A wire network of eight cells at flux 1/12 per square

· 1 2 3
4 1 5 6
7 8 · ·

Equal digits mark the unit squares of one cell, and thin wires follow the cells' outlines. With f = 1/12 flux quanta per square, bound the lowest eigenvalue λ of (−i d/ds − a)², where a is the vector potential along a wire and junctions are Kirchhoff. In a superconductor, λ sets the Little–Parks shift of Tc.

Bounds are rounded outwards (lower ones down, upper ones up). Percentages come from the printed bounds.

From the picture's lower left corner, the junctions are at A(2, 3), B(3, 3), C(1, 2), D(2, 2), E(3, 2), F(4, 2), G(0, 1), H(1, 1), I(2, 1), J(3, 1), K(1, 0). A ring of length P whose flux is δ from an integer costs at least (2πδ/P)². Share out each wire's kinetic energy among rings:

cells enclosed | wires | P | flux | level | share | share×level ≥
4 | CG CH GH | 4 | 1/12 | π²/576 | 1/5 | 0.0034
6 | EF EJ FJ | 4 | 1/12 | π²/576 | 1/10 | 0.0017
3, 6 | BE BF EJ FJ | 6 | 1/6 | π²/324 | 3/10 | 0.0091
4, 7 | CG CH GK HK | 6 | 1/6 | π²/324 | 1/5 | 0.0060
7, 8 | GH GK HI IK | 6 | 1/6 | π²/324 | 3/10 | 0.0091
1, 2, 5 | AB AC BE CH EJ HI IJ | 8 | 1/3 | π²/144 | 1/10 | 0.0068
1, 4, 8 | AC AD CG DI GH HK IK | 10 | 1/3 | π²/225 | 1/10 | 0.0043
2, 3, 5 | AB AD BF DI EF EJ IJ | 8 | 1/4 | π²/256 | 1/10 | 0.0038
2, 3, 6 | AB AD BF DE EJ FJ | 8 | 1/4 | π²/256 | 1/10 | 0.0038
2, 5, 6 | AB AD BE DI EF FJ IJ | 8 | 1/4 | π²/256 | 1/10 | 0.0038
3, 5, 6 | BE BF DE DI FJ IJ | 8 | 1/4 | π²/256 | 1/10 | 0.0038
4, 7, 8 | CG CH GK HI IK | 8 | 1/4 | π²/256 | 1/10 | 0.0038
1, 2, 5, 6 | AB AC BE CH EF FJ HI IJ | 10 | 5/12 | π²/144 | 1/10 | 0.0068
1, 2, 5, 8 | AB AC BE CH EJ HK IJ IK | 10 | 5/12 | π²/144 | 1/10 | 0.0068
1, 4, 5, 8 | AC AD CG DE EJ GH HK IJ IK | 12 | 5/12 | 25π²/5184 | 1/10 | 0.0047
1, 5, 7, 8 | AC AD CH DE EJ GH GK IJ IK | 12 | 5/12 | 25π²/5184 | 1/10 | 0.0047
2, 3, 5, 6 | AB AD BF DI FJ IJ | 8 | 1/3 | π²/144 | 1/10 | 0.0068
1, 2, 3, 4, 7 | AB AC BF CG DE DI EF GK HI HK | 14 | 1/2 | π²/196 | 1/10 | 0.0050
1, 2, 3, 4, 8 | AB AC BF CG DE DI EF GH HK IK | 14 | 1/2 | π²/196 | 1/10 | 0.0050
1, 2, 3, 7, 8 | AB AC BF CH DE DI EF GH GK IK | 14 | 1/2 | π²/196 | 1/10 | 0.0050
1, 4, 5, 6, 7 | AC AD CG DE EF FJ GK HI HK IJ | 14 | 1/2 | π²/196 | 1/10 | 0.0050

No wire's shares may exceed 1 in all, and each wire collects share×level from every ring through it. The phase θ is for later.

wire | cells beside it | ℓ | θ = 2πf∫x dy | share used | cost per probability
AB | 2 | 1 | 0 | 1 | 0.0068 + 0.0038 + 0.0038 + 0.0038 + 0.0068 + 0.0068 + 0.0068 + 0.0050 + 0.0050 + 0.0050 = 0.0536
AC | 1 | 2 | −π/6 | 1 | 0.0068 + 0.0043 + 0.0068 + 0.0068 + 0.0047 + 0.0047 + 0.0050 + 0.0050 + 0.0050 + 0.0050 = 0.0541
AD | 1, 2 | 1 | −π/3 | 4/5 | 0.0043 + 0.0038 + 0.0038 + 0.0038 + 0.0047 + 0.0047 + 0.0068 + 0.0050 = 0.0369
BE | 2, 3 | 1 | −π/2 | 4/5 | 0.0091 + 0.0068 + 0.0038 + 0.0038 + 0.0068 + 0.0068 = 0.0371
BF | 3 | 2 | −2π/3 | 1 | 0.0091 + 0.0038 + 0.0038 + 0.0038 + 0.0068 + 0.0050 + 0.0050 + 0.0050 = 0.0423
CG | 4 | 2 | 0 | 1 | 0.0034 + 0.0060 + 0.0043 + 0.0038 + 0.0047 + 0.0050 + 0.0050 + 0.0050 = 0.0372
CH | 1, 4 | 1 | −π/6 | 1 | 0.0034 + 0.0060 + 0.0068 + 0.0038 + 0.0068 + 0.0068 + 0.0047 + 0.0050 = 0.0433
DE | 2, 5 | 1 | 0 | 4/5 | 0.0038 + 0.0038 + 0.0047 + 0.0047 + 0.0050 + 0.0050 + 0.0050 + 0.0050 = 0.0370
DI | 1, 5 | 1 | −π/3 | 4/5 | 0.0043 + 0.0038 + 0.0038 + 0.0038 + 0.0068 + 0.0050 + 0.0050 + 0.0050 = 0.0375
EF | 3, 6 | 1 | 0 | 4/5 | 0.0017 + 0.0038 + 0.0038 + 0.0068 + 0.0050 + 0.0050 + 0.0050 + 0.0050 = 0.0361
EJ | 5, 6 | 1 | −π/2 | 1 | 0.0017 + 0.0091 + 0.0068 + 0.0038 + 0.0038 + 0.0068 + 0.0047 + 0.0047 = 0.0414
FJ | 6 | 2 | −2π/3 | 1 | 0.0017 + 0.0091 + 0.0038 + 0.0038 + 0.0038 + 0.0068 + 0.0068 + 0.0050 = 0.0408
GH | 4, 7 | 1 | 0 | 1 | 0.0034 + 0.0091 + 0.0043 + 0.0047 + 0.0047 + 0.0050 + 0.0050 = 0.0362
GK | 7 | 2 | 0 | 1 | 0.0060 + 0.0091 + 0.0038 + 0.0047 + 0.0050 + 0.0050 + 0.0050 = 0.0386
HI | 1, 8 | 1 | 0 | 4/5 | 0.0091 + 0.0068 + 0.0038 + 0.0068 + 0.0050 + 0.0050 = 0.0365
HK | 7, 8 | 1 | −π/6 | 4/5 | 0.0060 + 0.0043 + 0.0068 + 0.0047 + 0.0050 + 0.0050 + 0.0050 = 0.0368
IJ | 5 | 1 | 0 | 1 | 0.0068 + 0.0038 + 0.0038 + 0.0038 + 0.0068 + 0.0068 + 0.0047 + 0.0047 + 0.0068 + 0.0050 = 0.0530
IK | 8 | 2 | −π/3 | 1 | 0.0091 + 0.0043 + 0.0038 + 0.0068 + 0.0047 + 0.0047 + 0.0050 + 0.0050 = 0.0434

The cheapest wire bounds the whole, so λ ≥ 0.0361, set by EF. From above, London's trial state has constant modulus. If its phase winds (0, 0, 0, 0, 0, 0, 0, 0) times around the cells, its loop currents 2πj obey Kirchhoff's equations, with lengths as resistances and winding − flux as the source:

6j₁ − j₂ − j₄ − j₅ − j₈ = −1/6
−j₁ + 4j₂ − j₃ − j₅ = −1/12
−j₂ + 4j₃ − j₆ = −1/12
−j₁ + 4j₄ − j₇ = −1/12
−j₁ − j₂ + 4j₅ − j₆ = −1/12
−j₃ − j₅ + 4j₆ = −1/12
−j₄ + 4j₇ − j₈ = −1/12
−j₁ − j₇ + 4j₈ = −1/12

Thus j ≈ (−0.06616, −0.06648, −0.04994, −0.04866, −0.06648, −0.04994, −0.04517, −0.04866), and Σj×(right side) ≈ 0.04230. Times 4π², over the total length 24, this gives λ ≤ 0.06959. The windings (1, 0, 0, 0, 0, 0, 0, 0) give the next-lowest value, 0.2036.

Solving on each wire gives an exact count. The levels below k² number Σ⌊kℓ/π⌋ plus the negative pivots of the Hermitian matrix with diagonal Σ cot kℓ and off-diagonals −Σexp(iθ)/sin kℓ.

Here every kℓ is below π, so only the pivots count.

k | pivots, A to K | count
0.2599 | 9.27, 7.63, 6.72, 9.14, 10.6, 4.36, 6.63, 8.94, 8.82, 1.99, 0.0029 | 0
0.26 | 9.26, 7.63, 6.72, 9.14, 10.6, 4.35, 6.62, 8.94, 8.82, 1.99, −0.0014 | 1

The count gives 0.067548 ≤ λ ≤ 0.067600. The rings reach 53% of that upper bound, and London's exceeds it by 2.9%.

The three methods at this and other fields:

flux f | rings' bound, best shares | λ | London's bound | windings
1/20 | 0.0140 | 0.0248 to 0.0249 | 0.0251 | (0, 0, 0, 0, 0, 0, 0, 0)
1/12 | 0.0388 | 0.067548 to 0.067600 | 0.0696 | (0, 0, 0, 0, 0, 0, 0, 0)
1/10 | 0.0543 | 0.0953 to 0.0954 | 0.101 | (0, 0, 0, 0, 0, 0, 0, 0)
1/5 | 0.103 | 0.212 to 0.213 | 0.231 | (1, 0, 0, 0, 0, 0, 0, 0)
3/10 | 0.127 | 0.335 to 0.336 | 0.452 | (1, 0, 0, 0, 0, 1, 0, 0)
2/5 | 0.0877 | 0.358 to 0.359 | 0.523 | (1, 0, 1, 0, 1, 0, 1, 0)
1/2 | 0.154 | 0.358 to 0.359 | 0.526 | (1, 0, 1, 0, 1, 0, 1, 0)